Young-diagram inequalities for an SU(3) strip with four sites and one square per cell

For each n ∈ ℤ, the sites aₙ, bₙ, cₙ and dₙ have three states (colours), P swaps two sites, and

H = Σₙ [2 [P(aₙ, bₙ) + P(cₙ, dₙ) + P(cₙ, aₙ₊₁)] + P(aₙ, cₙ) + P(bₙ, dₙ)].

Bound the ground-state energy per cell, e, in exact rationals.

Bounds and percentage ranges are rounded outwards (lower ends down, upper ends up), but values after ≈ are rounded to the nearest. The gap and percentages come from the printed bounds.

Averaged over n, let x = ⟨P(aₙ, bₙ) + P(cₙ, dₙ)⟩/2, y = ⟨P(aₙ, cₙ)⟩, z = ⟨P(bₙ, dₙ)⟩ and u = ⟨P(cₙ, aₙ₊₁)⟩, so that e = 4x + y + z + 2u. A block here is two groups of sites, with one coupling inside each and one between them. The sum P(A) of all swaps in a group equals Σ(column − row) over the boxes of its Young diagram, which has at most three rows and is written by row lengths. The swaps across are P(A; B) = P(A ∪ B) − P(A) − P(B), and α⊗β → γ gives the diagrams of A, B and A ∪ B. A block's lowest level, averaged over its images under the lattice's symmetries, is a linear inequality on the means, and a linear program combines these.

Single bonds give x ≥ −1, y ≥ −1, z ≥ −1 and u ≥ −1, so e ≥ −4 − 1 − 1 − 2 = −8. Such blocks of three gain nothing in x, y, z and u alone.

Blocks of four sites:
- P(a₁, d₁; b₁, c₁) is least for [11]⊗[2] → [211], at −2 + 1 − 1 = −2, tied with [2]⊗[11] → [211] and [2]⊗[2] → [22], so 2x + y + z ≥ −2 (the last optimum had −4).
Then e = 2x + (2x + y + z) + 2u ≥ −2 − 2 − 2 = −6. An optimal point is x = −1, y = 1, z = −1, u = −1. Such blocks of five or six gain nothing in x, y, z and u alone.

Bring in the uncoupled p = ⟨P(cₙ, bₙ₊₁) + P(dₙ, aₙ₊₁)⟩/2, which must cancel in the end:
- 2P(d₁, a₂; c₁) − P(d₁, a₂) is least for [11]⊗[1] → [111], at 2(−3 + 1) − (−1) = −3, tied with [2]⊗[1] → [21], so 2x + 2u − p ≥ −3.
- P(c₁, a₂; d₁, b₂) is least for [11]⊗[2] → [211], at −2 + 1 − 1 = −2, tied with [2]⊗[11] → [211] and [2]⊗[2] → [22], so x + p ≥ −1.
Then e = (2x + y + z) + (2/3)(2x + 2u − p) + (2/3)(x + p) + (2/3)u ≥ −2 − 2 − 2/3 − 2/3 = −16/3 ≈ −5.3333. An optimal point is x = −2/3, y = 0, z = −2/3, u = −1, p = −1/3.

All two-group blocks of up to six among seven consecutive sites (ordered a₁, b₁, c₁, d₁, a₂, …), with 17 unknowns, stay at −16/3. The uncoupled p was picked with hindsight, by trying subsets of the means in this program's certificate.

From above, take products of antisymmetrized blocks. A swap is −1 inside one, and between blocks its mean is the chance of equal colours. Periods of 1, 2 and 3 cells were searched.
- Single sites, repeated every cell: give colour 1 to a₁, d₁ and colour 2 to b₁, c₁. Then x = 0, y = 0, z = 0 and u = 0, so e ≤ 0.
- Pairs, repeated every cell: antisymmetrize a₁b₁ in colours {1, 2} and c₁d₁ in colours {1, 3}. Then x = −1, y = 1/4, z = 1/4 and u = 1/4, so e ≤ −3.
- Up to three sites, repeated every three cells: antisymmetrize a₁b₁d₁ in a singlet, c₁a₂b₂ in a singlet, c₂d₂a₃ in a singlet and b₃c₃d₃ in a singlet. Then x = (−4×1 + 2×1/3)/6 = −5/9, y = 1/3, z = (−2×1 + 1/3)/3 = −5/9 and u = (−2×1 + 1/3)/3 = −5/9, so e ≤ −32/9 ≈ −3.5556.

Numerically, weighted clusters of 9 sites certify e ≥ −4.842 (0.6 s for the best cluster tried), and a matrix-product state of bond dimension 32 certifies e ≤ −4.712 (4 s). The gap between the rational bounds −16/3 and −32/9 is 1.78, about 24% of the best upper bound's depth below the infinite-temperature energy of 8/3. By the numerical bounds, the rational lower bound's own error is 27 to 35% of that gap.

The matrix-product state has x = −0.7734, y = 0.1905, z = −0.3130, u = −0.7480 and p = −0.1365 (uncertified). Its excess over −16/3 is the sum of each inequality's slack times its multiplier:

inequality | slack | multiplier | product
2x + y + z ≥ −2 | 0.3307 | 1 | 0.3307
2x + 2u − p ≥ −3 | 0.0937 | 2/3 | 0.0625
x + p ≥ −1 | 0.0901 | 2/3 | 0.0601
u ≥ −1 | 0.2520 | 2/3 | 0.1680

These products, from the rounded means, add up to 0.6213.

With coupling J on the x and u bonds, e = 2Jx + y + z + Ju. Leaving out the uncoupled pairs, the inequalities above give:

J | optimal x, y, z, u | e ≥
0 to 1 | 0, −1, −1, −1 | −2 − J
1 to 4 | −1, 1, −1, −1 | −3J